Two-sided bounds on the π ionization energies of 5-fluorouracil

5-Fluorouracil, C₄H₃FN₂O₂, has the SMILES O=c1[nH]cc(F)c(=O)[nH]1, whose order numbers its heavy atoms. It is held planar, with these (y, z) in Å: O1 (0.61, −2.61), C2 (0.32, −1.43), N3 (−0.99, −0.96), C4 (−1.33, 0.38), C5 (−0.37, 1.33), F6 (−0.69, 2.64), C7 (1.05, 0.99), O8 (1.98, 1.78), N9 (1.26, −0.40). Hydrogens lie on the outer bisectors, with N–H = 1.01 Å and C–H = 1.09 Å. Ĥ is the Coulomb Hamiltonian of 10 of its 12 valence π electrons (56 electrons in all are frozen) in 8 orbitals: π₂² π₃² π₄² π₅² π₆² of Hartree–Fock (RHF) in cc-pVDZ, and the 3 virtual π combinations closest to the STO-3G space. Its rounded integrals define a finite-basis problem, not the continuum one. Energies are in eV, with totals counted from E(RHF) = −511.342 Eh. The Fock levels are π₂ −18.09 (25% on C2), π₃ −15.67 (32% on O8), π₄ −14.32 (26% each on N3 and O1), π₅ −11.99 (47% on N9), π₆ −9.98 (36% on C5), π₇ 4.43 (38% on C4), π₈ 6.35 (47% on C2) and π₉ 10.14 (27% on C7). Percentages are uncertified weights of orbitals on atoms and, below, of vectors in excitations i → a of the RHF determinant (only the largest are listed).

ψ is the lowest of 1176 ¹A′ states (in Cs). Bound the vertical ionization energies I₁ ≤ I₂ ≤ …, counted within each symmetry, to ²A″ states of C₄H₃FN₂O₂⁺ in the same orbitals, with trial spaces of up to n + 1 holes and n particles (1h, 2h1p, …) and sharp floors under higher levels. Bounds are rounded outwards. Widths are taken from the printed bounds; other table entries, intermediate steps and diagnostics use unrounded values.

As exceptions, the intervals for I + ε and comparisons between bounds come from the printed numbers. In the tables, the Ritz value θ₁ is an upper bound, and so is rounded up.

A converged Temple bound fixes ψ's energy at −1.7071. Counted from there, Ritz values θ_j are upper bounds on I_j. Let W be the Gram matrix of their residuals, with W₁₁ = σ₁². Let β_m be level m + 1, rounded down after an untimed diagonalization and proved by a Cholesky factorization, so that I_(m+1) ≥ β_m. If θ_m < β_m, the eigenvalues of the m×m matrix θ_j δ_jk − W_jk/√((β_m − θ_j)(β_m − θ_k)) are lower bounds on I₁ to I_m (Lehmann; Temple for m = 1).

²A″ has 2352 states, beginning with 86% π₆ hole, 83% π₅ hole, 75% π₄ hole and 65% π₃ hole, and β₁ = 10.71, β₂ = 12.94 and β₃ = 13.81. The bare π₆ hole has θ = 9.976 + 1.707, and 28% of its variance is from 2h1p terms; its largest part is 3.7% π₄² π₆ → π₈². At 3h2p, θ₁ = 9.518, θ₂ = 10.935, W₁₁ = 5.633, W₂₂ = 7.959 and |W₁₂| = 0.006677. Temple gives I₁ ≥ 9.518 − 5.633/(10.71 − 9.518) ≈ 4.79. For m = 2 the diagonal is 9.518 − 5.633/3.422 = 7.87 and 10.935 − 7.959/2.005 = 6.97, and the coupling 0.006677/√(3.422×2.005) = 0.00255, so I₁ ≥ 6.96 and I₂ ≥ 7.87.
space | size | ms | θ₁ | σ₁ | I₁ ≥ (m = 1) | I₁ ≥ (m = 2) | I₁ ≥ (m = 3) | I₂ without β₁ | I₃ without β₂
1h | 5 | 10 | 11.69 | 6.75 | – | – | – | ≤ 13.70 | ≤ 16.03
2h1p | 80 | 7 | 10.88 | 6.24 | – | −48.29 | – | [−7.99, 12.31] | ≤ 14.64
3h2p | 470 | 18 | 9.52 | 2.37 | 4.79 | 6.96 | −1.46 | [8.17, 10.94] | [8.33, 13.22]
4h3p | 1280 | 220 | 9.42 | 1.54 | 7.57 | 8.74 | 8.72 | [9.47, 10.78] | [9.90, 13.02]
5h4p | 2027 | 670 | 9.375 | 0.359 | 9.277 | 9.338 | 9.345 | [10.654, 10.722] | [12.63, 12.95]
6h5p | 2312 | 970 | 9.3729 | 0.147 | 9.3565 | 9.3667 | 9.3678 | [10.706, 10.719] | [12.900, 12.946]
At 5h4p, m = 3 is 3.3 times as tight as Temple. At 3h2p, m = 3 is 2.3 times looser than Temple.

The best bounds, including those from β, compare with Koopmans' theorem (ε is the Fock level, as rounded) as follows, for the distinct tabulated levels enclosed to within 2 eV:
state | largest part | I | width/I | Koopmans' −ε | I + ε
1 ²A″ | 86% π₆ hole | [9.3678, 9.3729] | 0.054% | 9.98 | [−0.6122, −0.6071]
2 ²A″ | 83% π₅ hole | [10.71, 10.719] | 0.084% | 11.99 | [−1.280, −1.271]
3 ²A″ | 75% π₄ hole | [12.94, 12.946] | 0.046% | 14.32 | [−1.380, −1.374]